Frustrating spins 1/2 on an 11-site fragment of the face-centred cubic lattice

All 11 sites have spin s = 1/2. H = Σ J Sᵢ·Sⱼ over 19 bonds:
J = 1 on 3–7, 4–7, 5–7, 6–7, 7–8, 7–9, 7–10, 7–11
J = −1 on 1–2, 1–4, 2–6, 4–9, 6–11
J = x on 3–5, 3–8, 4–6, 5–10, 8–10, 9–11
As x rises from 0, bound the first point x* at which the ground state's total spin changes.

Bounds are rounded outwards (lower ones down, upper ones up), and the intercepts and slopes of the states' lines are rounded up. Percentages come from the printed bounds.

Write H = A + xB. For x ≤ 0, Lieb–Mattis applies to the sublattices {1…6,8,9,10,11} and {7}, of spins 10×1/2 = 5 and 1/2, so S = 9/2. Let E be the lowest energy with S = 9/2, and F that of the other 5 sectors. Certified diagonalization (<0.1 s) gives, at x = 0:
S | multiplets | energy ≥ | slope ⟨B⟩ ≤
1/2 | 132 | −2.420 | 0.189
3/2 | 165 | −2.714 | 0.511
5/2 | 110 | −3.073 | 1.481
7/2 | 44 | −3.413 | 1.500
9/2 | 10 | −3.739 | 1.501
11/2 | 1 | 0.749 | 1.501

Split B into solvable pieces, with S(…) summing spins:
  S(3,10)·S(5,8) ≥ −1×(1 + 1) = −2
  S₄·S₆ ≥ −(1/2)×(1/2 + 1) = −0.75
  S₉·S₁₁ ≥ −(1/2)×(1/2 + 1) = −0.75
So B ≥ −2 − 0.75 − 0.75 = −3.5. By Weyl, F ≥ −3.413 − 3.5x while E's state at x = 0 gives E ≤ −3.738 + 1.501x, so x* ≥ 0.325/5.001 ≥ 0.0649.

E and F are concave, so they lie above their chords and below their states' lines ⟨A⟩ + x⟨B⟩. The spin holds while one of E's lines is under F's chords, and has changed once one of F's lines is under E's chords. A coarse scan first finds the spin changed at x = 0.5, so start there.
x = 0.5: E ≥ −2.989 with line −3.738 + 1.501x, and F ≥ −3.482 (S = 7/2) with line −3.231 − 0.499x.
  −3.738 + 1.501x minus F's chord is −0.325 at 0 and 0.4945 at 0.5, so x* ≥ 0.5×0.325/0.8195 ≥ 0.198.
  −3.231 − 0.499x minus E's chord is 0.508 at 0 and −0.4915 at 0.5, so x* ≤ 0.5×0.508/0.9995 ≤ 0.255.
x = 0.23: E ≥ −3.394 with line −3.738 + 1.501x, and F ≥ −3.347 (S = 7/2) with line −3.231 − 0.499x.
  [0, 0.23] is safe: at worst, at 0.23, −3.392 < −3.347.
  −3.738 + 1.501x minus F's chord is −0.04577 at 0.23 and 0.4945 at 0.5, so x* ≥ 0.23 + 0.27×0.04577/0.54027 ≥ 0.2528.
x = 0.255: E ≥ −3.3561 with line −3.7385 + 1.5001x, and F ≥ −3.3589 (S = 7/2) with line −3.2313 − 0.4999x.
  −3.7385 + 1.5001x minus F's chord is −0.046477 at 0.23 and 0.0029255 at 0.255, so x* ≥ 0.23 + 0.025×0.046477/0.0494025 ≥ 0.2535.
  −3.2313 − 0.4999x minus E's chord is 0.047723 at 0.23 and −0.0026745 at 0.255, so x* ≤ 0.23 + 0.025×0.047723/0.0503975 ≤ 0.2537.

So 0.2535 ≤ x* ≤ 0.2537. The width is 0.079% of the lower end, and Weyl's bound reached 26% of that end. To first order in x, S = 1/2 would cross at (−2.42 + 3.739)/(1.501 − 0.189) ≈ 1.01. Classical spins start to cant near 0.250. Further diagonalization finds a ground state with S = 7/2 at x = 0.255 and 0.5; S = 3/2 at x = 1; S = 1/2 at x = 1.5, 2, 3, 5 and 10.